Bottom of the lowest band, from local energies, in an orthorhombic lattice with space group Pnnm

A particle in the infinite continuum has H = −∇² + V, where

V = 0.8 C₁ − 0.6 C₂ + 0.4 C₃
C₁ = cos x cos z
C₂ = cos y cos z
C₃ = sin x sin y cos z

The coordinates are the phases bᵢ·r of the cell's reciprocal basis, so ∇² = ∂x² + 1.5∂y² + 0.5∂z², with energies in units of ħ²b₁²/2m. Reciprocal vectors G = (h, j, l) have integer entries, and |G|² = h² + 1.5j² + 0.5l². Bound the least energy E₀, which is measured from V's mean.

Bounds are rounded outwards (lower ones down, upper ones up). Percentages come from the printed numbers.

Term by term V ≥ −(0.8×1 + 0.6×1 + 0.4×1) = −1.8, and subdividing the cell proves V ≥ v = −1.41. To improve on E₀ ≥ −1.41, write H = (∇ + ∇S)†·(∇ + ∇S) + ε, with S real and periodic. Here ε = V + ∇²S − |∇S|² is the local energy of exp(−S). The first term is nonnegative and annihilates exp(−S), so min ε ≤ E₀ ≤ max ε (Barta).

Build S from C₁, C₂ and C₃. Each symmetrized wave C below has −∇²C = tC, so its coefficient in ∇Cᵢ·∇Cⱼ is that in CᵢCⱼ times (tᵢ + tⱼ − t)/2.

wave | t | size at most
C₁ | 1.5 | 1
C₂ | 2 | 1
C₃ | 3 | 1
C₄ = cos 2z | 2 | 1
C₅ = cos x cos y | 2.5 | 1
C₆ = cos 2x | 4 | 1
C₇ = cos x cos y cos 2z | 4.5 | 1
C₈ = sin 2x sin y | 5.5 | 1
C₉ = cos 2x cos 2z | 6 | 1
C₁₀ = cos 2y | 6 | 1
C₁₁ = sin x sin 2y | 7 | 1
C₁₂ = sin 2x sin y cos 2z | 7.5 | 1
C₁₃ = cos 2y cos 2z | 8 | 1
C₁₄ = sin x sin 2y cos 2z | 9 | 1
C₁₅ = cos 2x cos 2y | 10 | 1
C₁₆ = cos 2x cos 2y cos 2z | 12 | 1

C₁² = 1/4 + (1/4) C₄ + (1/4) C₆ + (1/4) C₉, so |∇C₁|² = 3/8 + (1/8) C₄ − (1/8) C₆ − (3/8) C₉
C₁C₂ = (1/2) C₅ + (1/2) C₇, so ∇C₁·∇C₂ = (1/4) C₅ − (1/4) C₇
C₁C₃ = (1/4) C₈ + (1/4) C₁₂, so ∇C₁·∇C₃ = −(1/8) C₈ − (3/8) C₁₂
C₂² = 1/4 + (1/4) C₄ + (1/4) C₁₀ + (1/4) C₁₃, so |∇C₂|² = 1/2 + (1/4) C₄ − (1/4) C₁₀ − (1/2) C₁₃
C₂C₃ = (1/4) C₁₁ + (1/4) C₁₄, so ∇C₂·∇C₃ = −(1/4) C₁₁ − (1/2) C₁₄
C₃² = 1/8 + (1/8) C₄ − (1/8) C₆ − (1/8) C₉ − (1/8) C₁₀ − (1/8) C₁₃ + (1/8) C₁₅ + (1/8) C₁₆, so |∇C₃|² = 3/8 + (1/4) C₄ − (1/8) C₆ + (1/8) C₁₃ − (1/4) C₁₅ − (3/8) C₁₆

For S = s₁C₁ + s₂C₂ + s₃C₃, ε has mean −0.375 s₁² − 0.5 s₂² − 0.375 s₃², and its terms include C₁ times 0.8 − 1.5 s₁, C₂ times −0.6 − 2 s₂ and C₃ times 0.4 − 3 s₃.

The coefficients 8/15, −0.3 and 2/15 would make ∇²S cancel V. Tuned for a term-by-term estimate, S = 0.53 C₁ − 0.3 C₂ + 0.13 C₃ gives
ε = −0.156675 + 0.005 C₁ + 0.01 C₃ − 0.0618375 C₄ + 0.0795 C₅ + 0.037225 C₆ − 0.0795 C₇ + 0.017225 C₈ + 0.1053375 C₉ + 0.0225 C₁₀ − 0.0195 C₁₁ + 0.051675 C₁₂ + 0.0428875 C₁₃ − 0.039 C₁₄ + 0.004225 C₁₅ + 0.0063375 C₁₆.
The waves add up to at most 0.5818 in size, so E₀ ≥ −0.739.

Tuned for the true minimum, S = 0.42 C₁ − 0.26 C₂ + 0.11 C₃ gives
ε = −0.1044875 + 0.17 C₁ − 0.08 C₂ + 0.07 C₃ − 0.041975 C₄ + 0.0546 C₅ + 0.0235625 C₆ − 0.0546 C₇ + 0.01155 C₈ + 0.06615 C₉ + 0.0169 C₁₀ − 0.0143 C₁₁ + 0.03465 C₁₂ + 0.0322875 C₁₃ − 0.0286 C₁₄ + 0.003025 C₁₅ + 0.0045375 C₁₆.
At (π/2, π/2, π), ε ≈ −0.348, and subdivision proves −0.359 ≤ ε ≤ 0.26 everywhere.

Since min ε is concave in S, it can be maximized numerically, and then proved by subdivision. The listed waves join S in order of their terms' sizes in the last ε above. The shortfall is measured from the upper end of −0.16090 ≤ E₀ ≤ −0.16089, which Ritz's method and a Schur complement give in 581 fully symmetric functions (the ground state is positive, so it has that symmetry).

waves in S | rounded coefficients of C₁, C₂, C₃ | E₀ ≥ | relative shortfall | time
C₁, C₂ and C₃ | 0.41, −0.26, 0.11 | −0.358 | 123% | 93 ms
+ C₅, C₉ | 0.48, −0.25, 0.11 | −0.314 | 95% | 0.2 s
+ C₄, C₇, C₁₂ | 0.48, −0.28, 0.12 | −0.240 | 49% | 0.6 s
+ C₆, C₈, C₁₀, C₁₁, C₁₃, C₁₄, C₁₅, C₁₆ | 0.51, −0.29, 0.13 | −0.193 | 20% | 2.6 s
+ 16 more from the previous row's ε | 0.53, −0.30, 0.13 | −0.1682 | 4.5% | 1.0 s

Second-order perturbation theory gives −0.8²×(1/4)/1.5 − 0.6²×(1/4)/2 − 0.4²×(1/8)/3 ≈ −0.1583, which is provably too high, by about 1.6% of |E₀|.

Scale V by λ, and compare the first row's bound and relative shortfall with those of the Schur complement on the 6 functions of least t, which lowers λV among the rest to a floor proved afresh for each λ. Barta's bounds use the unrounded coefficients.

λ | E₀ at most | floor of λV | rounded coefficients in S | Barta | Schur
0.25 | −0.0099091 | −0.351 | 0.13, −0.074, 0.032 | −0.02799 (182%) | −0.0099106 (0.015%)
1 | −0.16089 | −1.41 | 0.41, −0.26, 0.11 | −0.358 (123%) | −0.1625 (1.0%)
4 | −2.24 | −5.61 | 1.0, −0.69, 0.27 | −2.88 (29%) | −2.91 (30%)
16 | −15.32 | −22.5 | 2.2, −1.5, 0.60 | −16.19 (5.7%) | −21.7 (42%)

Barta's bound is the higher only at λ = 4 and 16.